The three lowest ³P° levels of O⁶⁺, with the nucleus screened at κ = 0.03

Two electrons move in continuous space around a fixed nucleus of charge 8. In atomic units,
H = p₁²/2 + p₂²/2 − 8exp(−0.03r₁)/r₁ − 8exp(−0.03r₂)/r₂ + 1/r₁₂.
The ³P° sector has L = 1, odd parity and antisymmetry in the positions of 1 and 2. Its continuum starts at E∞, the screened 1s energy of O⁷⁺. Enclose its lowest levels E₁ ≤ E₂ ≤ E₃, relative to the binding energies Bₖ = E∞ − Eₖ, taking the bound on E₄ from a homotopy.

Bounds and the final ranges are rounded outwards (lower ends down, upper ends up), but Ritz values along the path to the nearest. Gaps, shortfalls and margins come from the printed numbers, unless stated otherwise.

The start. Dropping 1/r₁₂ leaves H(0), two electrons in −8exp(−0.03r)/r. Counting nodes in interval arithmetic gives −31.76067333 ≤ E∞ ≤ −31.76067332. Every other orbital lies above −7.8, and twice that exceeds E∞, so below E∞ one electron stays in 1s. Screening raises a level by between 0 and 0.24:
orbital | Coulomb | screened ≥ | Coulomb + 0.24
2p | −8.0000 | −7.7624 | −7.7600
3p | −3.5556 | −3.3212 | −3.3156
4p | −2.0000 | −1.7701 | −1.7600
5p | −1.2800 | −1.0557 | −1.0400
6p | −0.8889 | −0.6712 | −0.6489
7p | −0.6531 | −0.4430 | −0.4131
8p | −0.5000 | −0.2982 | −0.2600
9p | −0.3951 | −0.2022 | −0.1551
Adding E∞, the lowest ³P° levels of H(0) are at least −39.524 (1s2p), −35.082 (1s3p), −33.531 (1s4p), −32.817 (1s5p), −32.432 (1s6p), −32.204 (1s7p), −32.059 (1s8p) and −31.963 (1s9p).

The homotopy. H(t) = H(0) + t/r₁₂ increases with t, so a lower bound on a level holds for all later t. Each step picks a t at which level j is still under the known bound ρ on level j + 1, and bounds level j by Temple's inequality, Eⱼ ≥ ⟨H⟩ − σ²/(ρ − ⟨H⟩), for a function of 156 terms with variance σ². It starts from H(0)'s level 5, and rounds each bound down:
t | known | ⟨H(t)⟩ | σ² | new
1 | E₅ ≥ −32.432 | −32.5271 | 2.48e-5 | E₄ ≥ −32.528
So the index falls from 5 to 4, and that level's Ritz value at t = 1 is −32.527.

The lowest Ritz values along the path, in the homotopy's space of 156 terms:
t | E₁ | E₂ | E₃ | E₄
0 | −39.523 | −35.082 | −33.531 | −32.816
0.25 | −39.076 | −34.876 | −33.413 | −32.741
0.5 | −38.639 | −34.675 | −33.299 | −32.667
0.75 | −38.211 | −34.480 | −33.188 | −32.596
1 | −37.793 | −34.290 | −33.080 | −32.527

Temple and Lehmann. Take the bound on E₄ as ρ = −32.528. No level lies between E₃ and ρ, so (H − E₃)(H + 32.528) ≥ 0. Any ψ with ⟨H⟩ < −32.528 and variance σ² then gives E₃ ≥ ⟨H⟩ − σ²/(−32.528 − ⟨H⟩). Temple's bound uses the third Rayleigh–Ritz function, and Lehmann's the function that maximizes the right-hand side, among
ψ = [w₂P(Ω) + w₁P(Ω − 2)] exp(−8r₁ − 2.3r₂) + w₂P(Ω − 2) exp(−12r₁ − 12r₂) − (1 ↔ 2),
where wⱼ = xⱼ + iyⱼ, and each P(n) is any polynomial of degree n in r₁, r₂, r₁₂ (absent for n < 0). The table gives the Ritz upper bound, that function's variance, the two lower bounds, and the gap from Lehmann to Ritz.
Ω | terms | Ritz | σ² | Temple | Lehmann | gap/B₃ | seconds
1 | 4 | −3.7 | 498 | – | – | – | 0.04
2 | 12 | −32.695 | 4.32 | −59 | −34.4 | 1.3 | 0.2
3 | 28 | −33.042 | 0.792 | −34.6 | −33.18 | 0.10 | 0.3
4 | 55 | −33.0773 | 0.102 | −33.27 | −33.0850 | 0.0058 | 0.7
5 | 96 | −33.08023 | 0.00915 | −33.097 | −33.08088 | 4.9e-4 | 2
6 | 154 | −33.080407 | 5.89e-4 | −33.0815 | −33.080458 | 3.9e-5 | 4
Up to Ω = 1 the Ritz value exceeds −32.528, so no lower bound is given. Interval arithmetic certifies −33.080458 ≤ E₃ ≤ −33.080407, and the upper bound gives the scale B₃ ≈ 1.320.

A certificate of 10 terms:
ψ = (1 − 1.08r₂ + 0.085r₁₂ − 0.821r₂² − 0.0647r₁₂² + 0.564r₂³ + 0.0201r₂r₁₂²) w₂ exp(−8r₁ − 2.3r₂) + (−0.00838) w₁ exp(−8r₁ − 2.3r₂) + (1.1r₂ + 1.26r₁) w₂ exp(−12r₁ − 12r₂) − (1 ↔ 2)
has ⟨H⟩ ≈ −33.018 and σ² ≈ 0.102. Subtracting 0.102/0.49 gives E₃ ≥ −33.23, which is 0.11 B₃ short of the upper bound. Refitting without each term in turn, with unrounded coefficients, multiplies the shortfall by 4.6, 2.0, 1.4, 2.6, 1.3, 8.4, 1.2, 1.1, 1.2, 1.3.

Where the slack in E₃ is. By quadrature, each range of the larger distance holds these shares of the Ritz function's probability and variance:
max(r₁, r₂) | probability at Ω = 5 | σ² at Ω = 2 | σ² at Ω = 5
below 0.06 | < 0.1% | 4.9% | 34.2%
0.06 to 0.5 | 2.9% | 77.1% | 43.3%
0.5 to 3 | 30.5% | 14.8% | 16.4%
3 to 8 | 66.6% | 3.2% | 6.1%
above 8 | < 0.1% | < 0.1% | < 0.1%

Level 2. The lower bound on E₃, rounded down, now serves as ρ = −33.09, with
ψ = [w₂P(Ω) + w₁P(Ω − 2)] exp(−8r₁ − 3r₂) + w₂P(Ω − 2) exp(−12r₁ − 12r₂) − (1 ↔ 2).
Ω | terms | Ritz | σ² | Temple | Lehmann | gap/B₂ | seconds
1 | 4 | −33.93 | 2.19 | −36.6 | −36.5 | 1.0 | 0.04
2 | 12 | −34.264 | 0.609 | −34.79 | −34.358 | 0.037 | 0.2
3 | 28 | −34.2892 | 0.0488 | −34.330 | −34.2946 | 0.0021 | 0.4
4 | 55 | −34.29036 | 0.00372 | −34.2935 | −34.29115 | 3.1e-4 | 0.7
5 | 96 | −34.290401 | 2.37e-4 | −34.29060 | −34.290489 | 3.5e-5 | 1
6 | 154 | −34.2904031 | 2.06e-5 | −34.290421 | −34.2904131 | 4.0e-6 | 4
At Ω = 2, by the unrounded values, Lehmann gives up about 0.020 in ⟨H⟩ to cut σ² from 0.609 to 0.131. So −34.2904131 ≤ E₂ ≤ −34.2904031, and the upper bound gives the scale B₂ ≈ 2.530.

A certificate of 9 terms:
ψ = (1 − 0.94r₂ + 0.12r₁₂ − 0.044r₁r₂ + 0.054r₁r₁₂ − 0.093r₁₂² − 0.46r₂³ − 0.0061r₁r₂r₁₂ + 0.027r₂r₁₂²) w₂ exp(−8r₁ − 3r₂) − (1 ↔ 2)
has ⟨H⟩ ≈ −34.2875 and σ² ≈ 0.0243. Subtracting 0.0243/1.1975 gives E₂ ≥ −34.308, which is 0.0070 B₂ short of the upper bound. Refitted without each term in turn, the shortfall grows by factors of 57, 21, 3.0, 1.1, 1.1, 1.9, 91, 1.0, 1.3.

What mattered for E₂. With the space at Ω = 5 restricted in one way at a time, the unrounded bounds lie this far from the unrounded Ritz value at Ω = 6, in units of B₂:
restriction | terms | Ritz above | Lehmann below
full space | 96 | 5.1e-7 | 3.4e-5
without exp(−12r₁ − 12r₂) | 76 | 2.2e-6 | 2.0e-4
no r₁₂ in P | 41 | 1.9e-4 | 0.011
even powers of r₁₂ in P | 60 | 3.1e-5 | 0.0051
P linear in r₁₂ | 68 | 2.9e-6 | 4.7e-4
P quadratic in r₁₂ | 84 | 5.9e-7 | 5.6e-5
only the factor w₂ | 76 | 5.7e-7 | 4.2e-5

Level 1. The lower bound on E₂, rounded down, now serves as ρ = −34.3, with
ψ = [w₂P(Ω) + w₁P(Ω − 2)] exp(−8r₁ − 4.5r₂) + w₂P(Ω − 2) exp(−12r₁ − 12r₂) − (1 ↔ 2).
Ω | terms | Ritz | σ² | Temple | Lehmann | gap/B₁ | seconds
0 | 1 | −37.4 | 4.45 | −38.9 | −38.9 | 0.25 | 0.03
1 | 4 | −37.768 | 0.582 | −37.94 | −37.841 | 0.012 | 0.04
2 | 12 | −37.7920 | 0.0421 | −37.805 | −37.7951 | 5.1e-4 | 0.1
3 | 28 | −37.79255 | 0.00405 | −37.7938 | −37.79311 | 9.3e-5 | 0.3
4 | 55 | −37.79257 | 5.26e-4 | −37.79273 | −37.79270 | 2.2e-5 | 0.7
5 | 96 | −37.7925777 | 8.50e-5 | −37.792603 | −37.792596 | 3.0e-6 | 2
At Ω = 2, by the unrounded values, Lehmann gives up about 0.0015 in ⟨H⟩ to cut σ² from 0.0421 to 0.0158. So −37.792596 ≤ E₁ ≤ −37.7925777, and the upper bound gives the scale B₁ ≈ 6.032.

A certificate of 8 terms:
ψ = (1 + 0.52r₂ + 0.22r₁₂ + 0.71r₂² − 0.25r₁r₂ + 0.25r₁r₁₂ − 0.17r₁₂² + 0.048r₁₂³) w₂ exp(−8r₁ − 4.5r₂) − (1 ↔ 2)
has ⟨H⟩ ≈ −37.79079 and σ² ≈ 0.01395. Subtracting 0.01395/3.49079 gives E₁ ≥ −37.7948, which is 3.7e-4 B₁ short of the upper bound. Refitted without each term in turn, the shortfall grows by factors of 860, 24, 10, 18, 4.3, 4.5, 2.9, 1.5.

Uncertified moments of three trial functions for E₁, where a cusp is the mean logarithmic slope of ψ at contact:
function | Ritz, Ω = 2 | Lehmann, Ω = 2 | Ritz, Ω = 5
⟨r₁⟩ = ⟨r₂⟩ | 0.4405 | 0.4353 | 0.4414
⟨r₁₂⟩ | 0.7367 | 0.7270 | 0.7385
⟨1/r₁₂⟩ | 1.654 | 1.671 | 1.653
cusp in r₁ (Kato's value: −8) | −8.001 | −8.000 | −8.000

What the starting level buys:
start at t = 0 | steps in t | E₄ ≥ | margin over E₃'s upper bound, in B₃
E₄ ≥ −32.817 | none | −32.817 | 0.20
E₅ ≥ −32.432 | 1 | −32.528 | 0.42
E₆ ≥ −32.204 | 1, 1 | −32.528 | 0.42
E₇ ≥ −32.059 | 0.965, 1, 1 | −32.528 | 0.42
E₈ ≥ −31.963 | 0.84, 1, 1, 1 | −32.528 | 0.42

What follows. One unit of energy is about 27.211 eV, and the approximate values come from the lower ends. The last 2 columns show how far each lower bound falls short of the best upper one, divided by that level's scale.
k | Bₖ | ≈ Bₖ in eV | H(0) | Lehmann
1 | 6.0319043 to 6.0319227 | 164 | 0.29 | 3.0e-6
2 | 2.5297297 to 2.5297398 | 68.8 | 0.31 | 4.0e-6
3 | 1.319733 to 1.319785 | 35.9 | 0.34 | 3.9e-5
The fourth ³P° level is bound by at most 0.77.